Kerr modes with hopping on an infinite decorated chain of three sites per cell

The a are boson annihilation operators, with no limit on the numbers n = a†a. H is the sum of h over all shifts of the site numbers by multiples of 3. Enclose the ground-state energy per cell, e₀, for
  (a) h = 4a₁†a₁ + 4a₂†a₂ + 4a₃†a₃ + a₁†²a₁² + a₂†²a₂² + a₃†²a₃² − (4a₁ + 4a₂ + 2a₃ + 4a₂†a₁ + a₃†a₂ + 6a₄†a₃ + 4a₅†a₃ + 6a₆†a₃ + h.c.)
  (b) h = −8a₁†a₁ + a₂†a₂ − 4a₃†a₃ + 3a₁†²a₁² + a₂†²a₂² + a₃†²a₃² − (3a₁ + 3a₂ + 2a₃ + 2a₂†a₁ + 2a₃†a₂ + a₄†a₃ + a₅†a₃ + 6a₆†a₃ + h.c.)
  (c) h = −4a₂†a₂ + a₁†²a₁² + a₂†²a₂² + a₃†²a₃² − (4a₁ + 3a₂ + 12a₃ + 3a₂†a₁ + 2a₃†a₂ + 2a₄†a₃ + 3a₅†a₃ + 4a₆†a₃ + h.c.)
  (d) h = −4a₁†a₁ + a₂†a₂ − 4a₃†a₃ + 2a₁†²a₁² + 3a₂†²a₂² + a₃†²a₃² − (4a₁ + 4a₂ + 12a₃ + 4a₂†a₁ + a₃†a₂ + 4a₄†a₃ + 4a₅†a₃ + 2a₆†a₃ + h.c.)

Bounds are rounded outwards (lower ones down, upper ones up). Percentages come from the rounded numbers as printed.

(a) With |A|² = A†A, put each term that changes the n's into a square:
  4|a₁ − a₂|² = 4a₁†a₁ + 4a₂†a₂ − (4a₂†a₁ + h.c.)
  (1/6)|3a₂ − 2a₃|² = (3/2)a₂†a₂ + (2/3)a₃†a₃ − (a₃†a₂ + h.c.)
  (1/2)|3a₃ − 4a₄|² = (9/2)a₃†a₃ + 8a₄†a₄ − (6a₄†a₃ + h.c.)
  (1/3)|3a₃ − 4a₅|² = 3a₃†a₃ + (16/3)a₅†a₅ − (4a₅†a₃ + h.c.)
  6|a₃ − a₆|² = 6a₃†a₃ + 6a₆†a₆ − (6a₆†a₃ + h.c.)
  2|−2 + a₁|² = 8 + 2a₁†a₁ − (4a₁ + h.c.)
  2|−2 + a₂|² = 8 + 2a₂†a₂ − (4a₂ + h.c.)
  (2/3)|−3 + a₃|² = 6 + (2/3)a₃†a₃ − (2a₃ + h.c.)
Since a†²a² = n(n − 1), what is left, up to shifts, is −22 and a function of each whole number n:
  n₁(n₁ − 1) − 10n₁ ≥ −30, at n₁ = 5
  n₂(n₂ − 1) − (53/6)n₂ ≥ −145/6, at n₂ = 5
  n₃(n₃ − 1) − (101/6)n₃ ≥ −159/2, at n₃ = 9
The squares are nonnegative, so adding all this gives e₀ ≥ −467/3 ≥ −155.6667.

For an upper bound, take coherent states with α = (2.2, 2.2, 3) in every cell, which replace each a and a† by its α. Then ⟨h⟩ = 4·4.84 + 4·4.84 + 4·9 + 23.4256 + 23.4256 + 81 − 8·2.2 − 8·2.2 − 4·3 − 8·4.84 − 2·6.6 − 12·6.6 − 8·6.6 − 12·9 = −136.5488.

Hence −155.6667 ≤ e₀ ≤ −136.5488, a gap of 14% of the trial energy's depth below the vacuum (at 0).

(b) Take
  2|a₁ − a₂|² = 2a₁†a₁ + 2a₂†a₂ − (2a₂†a₁ + h.c.)
  (1/3)|3a₂ − 2a₃|² = 3a₂†a₂ + (4/3)a₃†a₃ − (2a₃†a₂ + h.c.)
  (1/2)|a₃ − 2a₄|² = (1/2)a₃†a₃ + 2a₄†a₄ − (a₄†a₃ + h.c.)
  (1/6)|2a₃ − 3a₅|² = (2/3)a₃†a₃ + (3/2)a₅†a₅ − (a₅†a₃ + h.c.)
  6|a₃ − a₆|² = 6a₃†a₃ + 6a₆†a₆ − (6a₆†a₃ + h.c.)
  (3/2)|−2 + a₁|² = 6 + (3/2)a₁†a₁ − (3a₁ + h.c.)
  (3/2)|−2 + a₂|² = 6 + (3/2)a₂†a₂ − (3a₂ + h.c.)
  (2/3)|−3 + a₃|² = 6 + (2/3)a₃†a₃ − (2a₃ + h.c.)
What is left, up to shifts, is −18 and
  3n₁(n₁ − 1) − (27/2)n₁ ≥ −45/2, at n₁ = 3
  n₂(n₂ − 1) − 7n₂ ≥ −16, at n₂ = 4
  n₃(n₃ − 1) − (115/6)n₃ ≥ −305/3, at n₃ = 10
So e₀ ≥ −949/6 ≥ −158.1667.

For an upper bound, take coherent states with α = (1.5, 2, 3) in every cell. Then ⟨h⟩ = −8·2.25 + 4 − 4·9 + 3·5.0625 + 16 + 81 − 6·1.5 − 6·2 − 4·3 − 4·3 − 4·6 − 2·4.5 − 2·6 − 12·9 = −135.8125.

Hence −158.1667 ≤ e₀ ≤ −135.8125, a gap of 16% of the trial energy's depth below the vacuum (at 0).

(c) Take
  3|a₁ − a₂|² = 3a₁†a₁ + 3a₂†a₂ − (3a₂†a₁ + h.c.)
  2|a₂ − a₃|² = 2a₂†a₂ + 2a₃†a₃ − (2a₃†a₂ + h.c.)
  (1/3)|2a₃ − 3a₄|² = (4/3)a₃†a₃ + 3a₄†a₄ − (2a₄†a₃ + h.c.)
  3|a₃ − a₅|² = 3a₃†a₃ + 3a₅†a₅ − (3a₅†a₃ + h.c.)
  4|a₃ − a₆|² = 4a₃†a₃ + 4a₆†a₆ − (4a₆†a₃ + h.c.)
  2|−2 + a₁|² = 8 + 2a₁†a₁ − (4a₁ + h.c.)
  |−3 + a₂|² = 9 + a₂†a₂ − (3a₂ + h.c.)
  4|−3 + a₃|² = 36 + 4a₃†a₃ − (12a₃ + h.c.)
What is left, up to shifts, is −53 and
  n₁(n₁ − 1) − 8n₁ ≥ −20, at n₁ = 4
  n₂(n₂ − 1) − 13n₂ ≥ −49, at n₂ = 7
  n₃(n₃ − 1) − (55/3)n₃ ≥ −280/3, at n₃ = 10
So e₀ ≥ −646/3 ≥ −215.3334.

For an upper bound, take coherent states with α = (2, 2.5, 3) in every cell. Then ⟨h⟩ = −4·6.25 + 16 + 39.0625 + 81 − 8·2 − 6·2.5 − 24·3 − 6·5 − 4·7.5 − 4·6 − 6·7.5 − 8·9 = −192.9375.

Hence −215.3334 ≤ e₀ ≤ −192.9375, a gap of 12% of the trial energy's depth below the vacuum (at 0).

(d) Take
  4|a₁ − a₂|² = 4a₁†a₁ + 4a₂†a₂ − (4a₂†a₁ + h.c.)
  (1/2)|2a₂ − a₃|² = 2a₂†a₂ + (1/2)a₃†a₃ − (a₃†a₂ + h.c.)
  (2/3)|2a₃ − 3a₄|² = (8/3)a₃†a₃ + 6a₄†a₄ − (4a₄†a₃ + h.c.)
  2|a₃ − 2a₅|² = 2a₃†a₃ + 8a₅†a₅ − (4a₅†a₃ + h.c.)
  2|a₃ − a₆|² = 2a₃†a₃ + 2a₆†a₆ − (2a₆†a₃ + h.c.)
  2|−2 + a₁|² = 8 + 2a₁†a₁ − (4a₁ + h.c.)
  2|−2 + a₂|² = 8 + 2a₂†a₂ − (4a₂ + h.c.)
  4|−3 + a₃|² = 36 + 4a₃†a₃ − (12a₃ + h.c.)
What is left, up to shifts, is −52 and
  2n₁(n₁ − 1) − 16n₁ ≥ −40, at n₁ = 4
  3n₂(n₂ − 1) − 15n₂ ≥ −27, at n₂ = 3
  n₃(n₃ − 1) − (103/6)n₃ ≥ −165/2, at n₃ = 9
So e₀ ≥ −403/2 = −201.5.

For an upper bound, take coherent states with α = (2, 1.5, 3) in every cell. Then ⟨h⟩ = −4·4 + 2.25 − 4·9 + 2·16 + 3·5.0625 + 81 − 8·2 − 8·1.5 − 24·3 − 8·3 − 2·4.5 − 8·6 − 8·4.5 − 4·9 = −174.5625.

Hence −201.5 ≤ e₀ ≤ −174.5625, a gap of 15% of the trial energy's depth below the vacuum (at 0).